Beyond T2 with three-electron density matrices: 6-cyanofulvene (C₇H₅N), (6e, 6o)

The model geometry is planar Cs, with these bond lengths in Å: C1–C2 1.34; C1–C5 1.46; C2–C3 1.46; C3–C4 1.34; C4–C5 1.46; C5–C6 1.35; C6–C7 1.40; C7–N 1.15; C1–H1 1.07; C2–H2 1.07; C3–H3 1.07; C4–H4 1.07; C6–H5 1.09. Angles: C6–C7–N 180°, C4–C5–C1 106°, C6–C5–C1 127°, C2–C1–C5 108°, C7–C6–C5 123°, H1–C1–C5 124°, H4–C4–C5 124°, H5–C6–C5 121°, H2–C2–C1 127°, H3–C3–C4 127°. Dihedral: C7–C6–C5–C1 0°. H is the Coulomb Hamiltonian of 6 electrons in the 6 natural orbitals of a ¹A′ CASSCF/6-31G solution, with 24 inner orbitals (21 a′, 3 a″) kept full. This finite model is defined by its integrals in double precision, and its lower bounds say nothing about the continuum.

Orbitals (Cs labels; main atomic weights):
1 (a′): σ(C5–C6); C5 2p 30%, C6 2s 28%, C6 2p 21%
2 (a′): σ(C6–H5); C6 2p 53%, H5 1s 32%
3 (a″): π(C5–C6); C6 2p 49%, C5 2p 41%
4 (a″): π*(C5–C6); C6 2p 46%, C5 2p 44%
5 (a′): σ*(C6–H5); H5 1s 43%, C6 2s 32%
6 (a′): σ*(C5–C6); C6 2p 38%, C5 2p 21%, C5 2s 20%

The determinant Φ with occupations |222000⟩ lies at −322.2440 hartree. E is H's lowest singlet eigenvalue, in millihartree (mEh) from there, and −E will be called the correlation energy. How much of the gap that the two-electron conditions leave do the four three-electron conditions close, and which of them matter?

Energy bounds are rounded outwards (lower ones down, upper ones up). The gaps and percentages that follow come from the printed numbers.

⟨H⟩ is linear in the one- and two-electron density matrices (the moments), so its minimum under conditions that every state obeys is a lower bound, here certified in interval arithmetic. The minimizing moments are called the optimum. With annihilators a, occupations n = a†a and their total N, ⟨B†B⟩ ≥ 0 for any linear combination B of monomials aa (D), a†a† (Q) or a†a (G). For aaa (T1) or a†aa (T2), the three-electron terms cancel in ⟨B†B + BB†⟩ ≥ 0. The moments are spin-invariant, and obey the sum rules ⟨X(N − 6)⟩ = ⟨XS_z⟩ = 0 for X = 1 or a†a.

Full CI (95 ¹A′ functions) gives a state Ψ with the leading weights |222000⟩ 0.945, |220200⟩ 0.030, |211101⟩ 0.0040, |121110⟩ 0.0037, |121101⟩ 0.0035, |202020⟩ 0.0032. Ψ proves E ≤ −75.4412 and is numerically exact, so a lower bound's gap to that is its own slack. With two-electron moments alone:
conditions | E ≥ | gap | gap over −E | seconds
DQG | −80.54 | 5.0988 | 6.8% | 0.2
DQG+T1 | −76.476 | 1.0348 | 1.4% | 0.3
DQG+T1+T2 | −75.5904 | 0.1492 | 0.20% | 1.3

T1 and T2 each ask only that a sum of two squares be positive. With three-electron moments as further unknowns, each square can be held positive alone: ⟨B†B⟩ ≥ 0 for B of type aaa (D3) and a†a†a† (Q3), which add up to T1, and a†aa (E3) and a†a†a (F3), which add up to T2. The sum rules, now also with X = a†a†aa, tie the 20 electron triples to the 15 pairs. The unknowns grow from 204 to 1,579, and the new conditions are matrices of these sizes, by spatial symmetry.
operators | a′ | a″
D3, Q3, spin 1/2 | 36 | 34
D3, Q3, spin 3/2 | 8 | 12
E3, F3, spin 1/2 | 112 | 104
E3, F3, spin 3/2 | 44 | 46

Each line below adds some of them to DQG+T1+T2. An eigenvalue is the least value of a condition's mean square over B with coefficients of norm 1, and the last column has those below −10⁻⁵ of the conditions left out, at the optimum found. That optimum is uncertified. Its three-electron moments do not enter ⟨H⟩ and need not be unique, so one violated inequality can sometimes be mended at no cost, even where the whole condition cannot.
added | E ≥ | gap over −E | share of the DQG+T1+T2 gap closed | seconds | eigenvalues
D3 and Q3 | −75.5904 | 0.20% | 0% | 8.0 | E3 −0.0015, F3 −0.0016
E3 | −75.4541 | 0.017% | 91% | 10 | Q3 −0.00011, F3 −0.00018
F3 | −75.4555 | 0.019% | 90% | 10 | D3 −0.00014, E3 −0.00022
E3 and F3 | −75.4433 | 0.0028% | 99% | 13 | –
all four | −75.4432 | 0.0027% | 99% | 15 | –

With D3 and Q3, the optimum violates F3, for example on orbitals 1 [σ(C5–C6)], 3 [π(C5–C6)] and 4 [π*(C5–C6)]. Take B₁ = a†₁↑a†₄↑a₃↓ and B₂ = a†₁↑a†₃↑a₄↓.
rounded mean of | Ψ | optimum
B₁†B₁ = (1−n₁↑)n₃↓(1−n₄↑) = n₃↓ − n₁↑n₃↓ − n₃↓n₄↑ + n₁↑n₃↓n₄↑ | 0.004275 | 0.004292
B₂†B₂ = (1−n₁↑)(1−n₃↑)n₄↓ | 0.000332 | 0.000147
B₁†B₂ = −(1−n₁↑)a†₃↑a†₃↓a₄↓a₄↑ | 0.001161 | 0.000870
In the last column the cross term's size exceeds the Cauchy–Schwarz limit √(0.004292×0.000147) = 0.000794. For B = B₁ − 4B₂, ⟨B†B⟩ = 0.004292 + 16×0.000147 − 8×0.000870 = −0.000316, against 0.000299 in Ψ. T2 lets this pass, because the optimum's ⟨BB†⟩ is about 14, which makes up for it. Imposing this 2×2 block alone gains next to nothing.

The optima can be compared with Ψ. In this selection, n with no arrow counts both spins, and S is an orbital's spin.
rounded mean of | Ψ | all four | DQG+T1+T2 | DQG
n₁ | 1.983 | 1.983 | 1.983 | 1.980
n₂ | 1.979 | 1.979 | 1.979 | 1.978
n₃ | 1.926 | 1.926 | 1.926 | 1.919
n₄ | 0.075 | 0.075 | 0.075 | 0.082
n₅ | 0.020 | 0.020 | 0.020 | 0.022
n₆ | 0.018 | 0.018 | 0.018 | 0.020
a†₄↑a†₄↓a₃↓a₃↑ | −0.172 | −0.172 | −0.172 | −0.180
a†₅↑a†₅↓a₂↓a₂↑ | −0.058 | −0.058 | −0.058 | −0.065
a†₆↑a†₆↓a₂↓a₂↑ | −0.038 | −0.038 | −0.039 | −0.044
S₃·S₄ | −0.006 | −0.006 | −0.006 | −0.004

So −75.4432 ≤ E ≤ −75.4412. The three-electron conditions divide the gap by about 0.1492/0.0020 = 75, for 12 times the run time.